Two electrons in a one-dimensional trap, between two solvable couplings

Two electrons in ℝ have H = ½(p₁² + p₂² + r₁² + r₂²) + V in oscillator units, with V = 2.5/r at distance r. In effective atomic units that is ω = 4/25. E is the lowest level with odd relative parity (a triplet) and an unexcited centre of mass.

Bounds are rounded outwards (lower ones down, upper ones up), and λ's fraction of the way between the solvable couplings is rounded down. Relative errors come from the printed numbers.

Write the state as f(r) times the free r exp(−r²/4). On f, H = 2 + K + V, and means ⟨…⟩ have the weight r² exp(−r²/2). Here Krᵏ = k rᵏ − k(k + 1) rᵏ⁻². With V = λ/r and ε = E − 2, f = Σcₖrᵏ needs k(k + 1)cₖ = λcₖ₋₁ + (k − 2 − ε)cₖ₋₂, with c₀ = 1.

To end at degree 1 the series needs ε = 1, and then c₁ = (1/2)λ and c₂ = −1/6 + (1/12)λ². The largest zero of c₂, λ² = 2, λ ≈ 1.41421, gives the nodeless ground state f ≈ 1 + 0.7071r.

To end at degree 2 the series needs ε = 2, and then c₁ = (1/2)λ, c₂ = −1/3 + (1/12)λ² and c₃ = −(5/72)λ + (1/144)λ³. The largest zero of c₃, λ² = 10, λ ≈ 3.16228, gives likewise f ≈ 1 + 1.581r + 0.5000r².

ε(λ) is concave, being a minimum of linear functions, and λ = 2.5 lies at least 0.62113 of the way from 1.41421 to 3.16228, so ε ≥ 1 + 0.62113 ≥ 1.621. The two exact states, used as trial states, give the tangents 1 + 1.08579 × 0.63278 ≤ 1.688 and 2 − 0.66228 × 0.52271 ≤ 1.654, whose slopes are their means of 1/r. The chord can be rescaled. Give the first problem 0.4 of the relative kinetic energy and 0.294 of the trap, and the second the rest. They use 1.41421(0.4³ × 0.294)^¼ + 3.16228(0.6³ × 0.706)^¼ ≈ 2.4999 of λ, so ε ≥ (5/2)√(0.4 × 0.294) + (7/2)√(0.6 × 0.706) − 3/2 ≥ 1.6352.

At λ = 2.5 itself, take ε = 1.531, the best from a scan, and stop at degree 2, working with exact coefficients and rounding only for display:
f ≈ 1 + 1.25r + 0.26567r²
(K + V − 1.531)f ≈ 0.0004167r + 0.1246r².
Both are positive, so Barta gives ε ≥ 1.531.

⟨Krᵏ⟩ = 0 and ⟨r⟩ = μ = 2√(2/π) ≈ 1.595769 give ⟨r²⟩ = 3, ⟨r³⟩ = 4μ and ⟨r⁴⟩ = 15. So Barta's unrounded f has ⟨f²⟩ ≈ 16.569, mean 1.531 + 0.112704 and variance 0.001392. The series ends at degree 3 with one change of sign at λ ≈ 1.622, where the second level is therefore at least 3, and it rises with λ, so Temple subtracts 0.001392/(3 − 1.643704).

Against the estimate ε ≈ 1.64297427 from 14 powers:
method | ε | relative error
chord | ≥ 1.621 | 1.3%
rescaled chord | ≥ 1.6352 | 0.47%
series of degree 2 | ≥ 1.531 | 6.8%
Temple | ≥ 1.64267 | 0.019%
better tangent | ≤ 1.654 | 0.67%
mean of Barta's f | ≤ 1.64371 | 0.045%
Hence 3.64267 ≤ E ≤ 3.64371.